Critical couplings of the tail 1/r⁴ + 4/r⁵ outside a hard core, from Birman–Schwinger traces

In the continuum in three dimensions, H = −∇² − g v(r) (ħ = 1, mass ½), with v(r) = 1/r⁴ + 4/r⁵ outside a hard core at r = 1, where the wavefunction vanishes. Bound states with ℓ = 3 appear at couplings g₁ < g₂ < …. Bound the first two from the sums Tₙ = Σⱼ gⱼ⁻ⁿ, then repeat for ℓ = 4 and for ℓ = 5.

Bounds are rounded outwards (lower ones down, upper ones up). Percentages come from the printed numbers.

At zero energy the decaying radial function is f/r⁴, with f″ − 6f′/r = −g v f and f(∞) = 1. It fits the core when the Jost function D(g) = f(1) vanishes. In f = Σ(−g)ⁿfₙ, with f₀ = 1, the step from v fₙ to fₙ₊₁ turns r^(−p) into r^(2−p)/((p − 2)(p + 5)). With D = Σ(−g)ⁿdₙ:

v f₀ = 1/r⁴ + 4/r⁵
f₁ = 1/(18r²) + 2/(15r³)
d₁ = 1/18 + 2/15 = 17/90 ≈ 0.1888889
v f₁ = 1/(18r⁶) + 16/(45r⁷) + 8/(15r⁸)
f₂ = 1/(792r⁴) + 4/(675r⁵) + 4/(585r⁶)
d₂ = 1/792 + 4/675 + 4/585 = 10831/772200 ≈ 0.01402616
v f₂ = 1/(792r⁸) + 163/(14850r⁹) + 268/(8775r¹⁰) + 16/(585r¹¹)
f₃ = 1/(61776r⁶) + 163/(1455300r⁷) + 67/(263250r⁸) + 1/(5265r⁹)
d₃ = 1/61776 + 163/1455300 + 67/263250 + 1/5265 = 216673/378378000 ≈ 0.0005726364
d₄ ≈ 0.00001492794, d₅ ≈ 2.711489×10⁻⁷, d₆ ≈ 3.636195×10⁻⁹

Decimals are shown rounded, and later steps use unrounded values. D is the determinant Π(1 − g/gⱼ) of a positive kernel, so T₁ = d₁, T₂ = d₁T₁ − 2d₂, and so on by Newton's identities:

T₂ = 289/8100 − 10831/386100 = 4417/579150 ≈ 0.007626694
T₃ = 75089/52123500 − 184127/69498000 + 216673/126126000 = 650161/1277025750 ≈ 0.0005091213
T₄ ≈ 0.000096167355 − 0.000106973227 + 0.000108164645 − 0.000059711761 ≈ 0.00003764701
T₅ ≈ 2.873431×10⁻⁶, T₆ ≈ 2.218066×10⁻⁷

Positivity means Tₙ^(−1/n) < g₁ < Tₙ₋₁/Tₙ. By Bonferroni's inequalities, the first zero of D cut off at order n is a lower bound for odd n and an upper one for even n. A validated node count gives 12.8630 < g₁ < 12.8631, and brackets give each printed bound's relative error, from the middle of that interval.

n | Tₙ^(−1/n) | Tₙ₋₁/Tₙ | zero at order n
1 | 5.2 (60%) | none | 5.2 (60%)
2 | 11.4 (11%) | 24.8 (93%) | none
3 | 12.52 (2.7%) | 15.0 (17%) | 9.2 (28%)
4 | 12.766 (0.75%) | 13.53 (5.2%) | none
5 | 12.832 (0.24%) | 13.11 (1.9%) | 12.23 (4.9%)
6 | 12.852 (0.086%) | 12.955 (0.71%) | 13.01 (1.1%)

Four traces also define a 2×2 Ritz problem, (T₁ − gT₂)(T₃ − gT₄) = (T₂ − gT₃)², or g² − 115.6321g + 1361.172 = 0. Its roots G₁ ≈ 13.3017 and G₂ ≈ 102.33 give g₁ ≤ 13.31, 1.5 times closer than T₃/T₄, and g₂ ≤ 102.4. Taking G₂⁻⁴ ≈ 9.12×10⁻⁹ out of T₄ raises that trace's bound from 12.76636 to g₁ ≥ 12.76714, which removes 0.81% of its error. Taking G₁⁻³ ≈ 0.00042489 out of T₃ gives g₂ ≥ 22.8, which is 28% below the node count's g₂ ≈ 31.572.

For ℓ = 4, the divisor is (p − 2)(p + 7):
v f₀ = 1/r⁴ + 4/r⁵
f₁ = 1/(22r²) + 1/(9r³)
d₁ = 1/22 + 1/9 = 31/198 ≈ 0.1565657
v f₁ = 1/(22r⁶) + 29/(99r⁷) + 4/(9r⁸)
f₂ = 1/(1144r⁴) + 29/(6930r⁵) + 2/(405r⁶)
d₂ = 1/1144 + 29/6930 + 2/405 = 32423/3243240 ≈ 0.009997102
v f₂ = 1/(1144r⁸) + 346/(45045r⁹) + 676/(31185r¹⁰) + 8/(405r¹¹)
f₃ = 1/(102960r⁶) + 173/(2522520r⁷) + 169/(1060290r⁸) + 4/(32805r⁹)
d₃ = 1/102960 + 173/2522520 + 169/1060290 + 4/32805 ≈ 0.0003596177
d₄ ≈ 8.404994×10⁻⁶
T₂ = 961/39204 − 32423/1621620 = 40301/8918910 ≈ 0.004518601
T₃ = 1249331/1765944180 − 1005113/642161520 + 22484443/20841060240 = 536138/2424777201 ≈ 0.0002211081
T₄ ≈ 0.000034617943 − 0.000045172918 + 0.000056303783 − 0.000033619978 ≈ 0.00001212883
Then g² − 152.0923g + 2400.086 = 0, so 16.94 ≤ g₁ ≤ 17.89 and, from T₃, 27.8 ≤ g₂ ≤ 134.3.

For ℓ = 5, the divisor is (p − 2)(p + 9):
v f₀ = 1/r⁴ + 4/r⁵
f₁ = 1/(26r²) + 2/(21r³)
d₁ = 1/26 + 2/21 = 73/546 ≈ 0.1336996
v f₁ = 1/(26r⁶) + 68/(273r⁷) + 8/(21r⁸)
f₂ = 1/(1560r⁴) + 17/(5460r⁵) + 4/(1071r⁶)
d₂ = 1/1560 + 17/5460 + 4/1071 = 4171/556920 ≈ 0.007489406
v f₂ = 1/(1560r⁸) + 31/(5460r⁹) + 161/(9945r¹⁰) + 16/(1071r¹¹)
f₃ = 1/(159120r⁶) + 31/(687960r⁷) + 161/(1511640r⁸) + 4/(48195r⁹)
d₃ = 1/159120 + 31/687960 + 161/1511640 + 4/48195 = 64223/266653296 ≈ 0.0002408483
d₄ ≈ 5.103062×10⁻⁶
T₂ = 5329/298116 − 4171/278460 = 2039/703885 ≈ 0.002896780
T₃ = 148847/384321210 − 304483/304078320 + 64223/88884432 ≈ 0.0001085126
T₄ ≈ 0.0000145080900 − 0.0000216951617 + 0.0000322013330 − 0.0000204122476 ≈ 4.602014×10⁻⁶
Then g² − 193.4073g + 3930.963 = 0, so 21.59 ≤ g₁ ≤ 23.1 and, from T₃, 33.2 ≤ g₂ ≤ 171.

In these two cases node counts give g₁ ≈ 17.127 and 21.896, and g₂ ≈ 38.690 and 46.343, so g₂/g₁ goes from 2.45 to 2.26 and 2.12. Bargmann's 1/T₁ now falls short of g₁ by 63% and 66%, and T₂^(−1/2) by 13% and 15%. These intervals don't order the second ℓ = 3 level and the first ℓ = 5 level, which the node count puts at g ≈ 31.572 and 21.896.